Slicing a valley into transverse oscillators

(a) A particle in two dimensions has H = −∇² + V with V = x⁴/2 + (2x² + 4)²y² (ħ²/2m = 1). E₀ is its lowest energy. Bound E₀ from below by solving for y at fixed x, and from above by a trial state.
(b) As in (a), with V = x⁴ + (2x² + 4)²y².
(c) As in (a), with V = 2x⁴ + (2x² + 4)²y².

Bounds are rounded outwards (lower ones down, upper ones up). Gaps and percentages come from the rounded numbers as printed.

(a) At fixed x the y oscillator has energy at least 2x² + 4. So E₀ is at least the lowest level of a particle on the line, for which now V = x⁴/2 + 2x² + 4. Its ground state is even, so work on x > 0. For real W(x), integrating ‖ψ′ + Wψ‖² by parts gives H = A†A + U, with A = d/dx + W and U = V + W′ − W² (W(0) = 0 leaves no boundary term). As A†A ≥ 0, E₀ ≥ inf U, and a number lies under U if the difference can be written with no negative term.

With W = ax, U = x⁴/2 + (2 − a²)x² + a + 4, and inf U is largest near a = 1.53. For W = 3x/2,
  W′ = 3/2 and W² = 9x²/4
  U = x⁴/2 − x²/4 + 11/2
  U − 175/32 = x⁴/2 − x²/4 + 1/32 = (1/2)(x² − 1/4)² ≥ 0
so E₀ ≥ 175/32 > 5.468.

With W = bx² + ax, U = (1/2 − b²)x⁴ − 2abx³ + (2 − a²)x² + 2bx + a + 4, and inf U is largest near a = 1.52 and b = 0.121. For W = x²/8 + 38x/25,
  W′ = x/4 + 38/25 and W² = x⁴/64 + 19x³/50 + 1444x²/625
  U = 31x⁴/64 − 19x³/50 − 194x²/625 + x/4 + 138/25
  U − 138/25 = 31x⁴/64 − 19x³/50 − 194x²/625 + x/4 = x(x − 4/5)²(31x/64 + 25/64) + 7x³/1600 + 23x²/5000 ≥ 0
so E₀ ≥ 138/25 = 5.52.

Upper bound, in the plane. Under ψ², let x and y be independent Gaussians with variances α and β, and means 0. The Gaussian has ⟨H⟩ = 1/(4α) + 1/(4β) + 3α²/2 + β(12α² + 16α + 16), and α = 7/24 and β = 5/48 give E₀ ≤ 6/7 + 12/5 + 49/384 + 1735/768 = 50569/8960 < 5.644.

So 5.520 ≤ E₀ ≤ 5.644, a gap of 2.2% of the zero-point energy. Numerically (uncertified) E₀ ≈ 5.5808. On the same scale the lower bounds 5.468 and 5.520 miss it by 2.0% and 1.1%, and the upper by 1.1%. The problem on the line has its level near 5.5652, so slicing causes 26% of the best lower bound's miss.

(b) At fixed x the y oscillator has energy at least 2x² + 4. So E₀ is at least the lowest level of a particle on the line, for which now V = x⁴ + 2x² + 4.

With W = ax, U = x⁴ + (2 − a²)x² + a + 4, and inf U is largest near a = 1.62. For W = 5x/3,
  W′ = 5/3 and W² = 25x²/9
  U = x⁴ − 7x²/9 + 17/3
  U − 11/2 = x⁴ − 7x²/9 + 1/6 = (x² − 7/18)² + 5/324 ≥ 0
so E₀ ≥ 11/2 = 5.5.

With W = bx² + ax, U = (1 − b²)x⁴ − 2abx³ + (2 − a²)x² + 2bx + a + 4, and inf U is largest near a = 1.61 and b = 0.213. For W = x²/5 + 8x/5,
  W′ = 2x/5 + 8/5 and W² = x⁴/25 + 16x³/25 + 64x²/25
  U = 24x⁴/25 − 16x³/25 − 14x²/25 + 2x/5 + 28/5
  U − 28/5 = 24x⁴/25 − 16x³/25 − 14x²/25 + 2x/5 = x(x − 2/3)²(24x/25 + 71/150) + (1/6)x(x − 16/15)² ≥ 0
so E₀ ≥ 28/5 = 5.6.

Upper bound, in the plane. The Gaussian has ⟨H⟩ = 1/(4α) + 1/(4β) + 3α² + β(12α² + 16α + 16), and α = 1/4 and β = 5/48 give E₀ ≤ 1 + 12/5 + 3/16 + 415/192 = 5519/960 < 5.749.

So 5.600 ≤ E₀ ≤ 5.749, a gap of 2.6% of the zero-point energy. Numerically (uncertified) E₀ ≈ 5.6921. On the same scale the lower bounds 5.500 and 5.600 miss it by 3.4% and 1.6%, and the upper by 1.0%. The problem on the line has its level near 5.6778, so slicing causes 16% of the best lower bound's miss.

(c) At fixed x the y oscillator has energy at least 2x² + 4. So E₀ is at least the lowest level of a particle on the line, for which now V = 2x⁴ + 2x² + 4.

With W = ax, U = 2x⁴ + (2 − a²)x² + a + 4, and inf U is largest near a = 1.77. For W = 5x/3,
  W′ = 5/3 and W² = 25x²/9
  U = 2x⁴ − 7x²/9 + 17/3
  U − 419/75 = 2x⁴ − 7x²/9 + 2/25 = 2(x² − 1/5)² + x²/45 ≥ 0
so E₀ ≥ 419/75 > 5.586.

With W = bx² + ax, U = (2 − b²)x⁴ − 2abx³ + (2 − a²)x² + 2bx + a + 4, and inf U is largest near a = 1.75 and b = 0.353. For W = 5x²/12 + 7x/4,
  W′ = 5x/6 + 7/4 and W² = 25x⁴/144 + 35x³/24 + 49x²/16
  U = 263x⁴/144 − 35x³/24 − 17x²/16 + 5x/6 + 23/4
  U − 1717/300 = (x − 4/5)²(263x²/144 + 527x/360 + 67/3600) + (83/900)(x − 2/5)² ≥ 0
so E₀ ≥ 1717/300 > 5.723.

Upper bound, in the plane. The Gaussian has ⟨H⟩ = 1/(4α) + 1/(4β) + 6α² + β(12α² + 16α + 16), and α = 7/32 and β = 7/64 give E₀ ≤ 8/7 + 16/7 + 147/512 + 35973/16384 < 5.912.

So 5.723 ≤ E₀ ≤ 5.912, a gap of 3.2% of the zero-point energy. Numerically (uncertified) E₀ ≈ 5.8651. On the same scale the lower bounds 5.586 and 5.723 miss it by 4.8% and 2.4%, and the upper by 0.80%. The problem on the line has its level near 5.8525, so slicing causes 8.9% of the best lower bound's miss.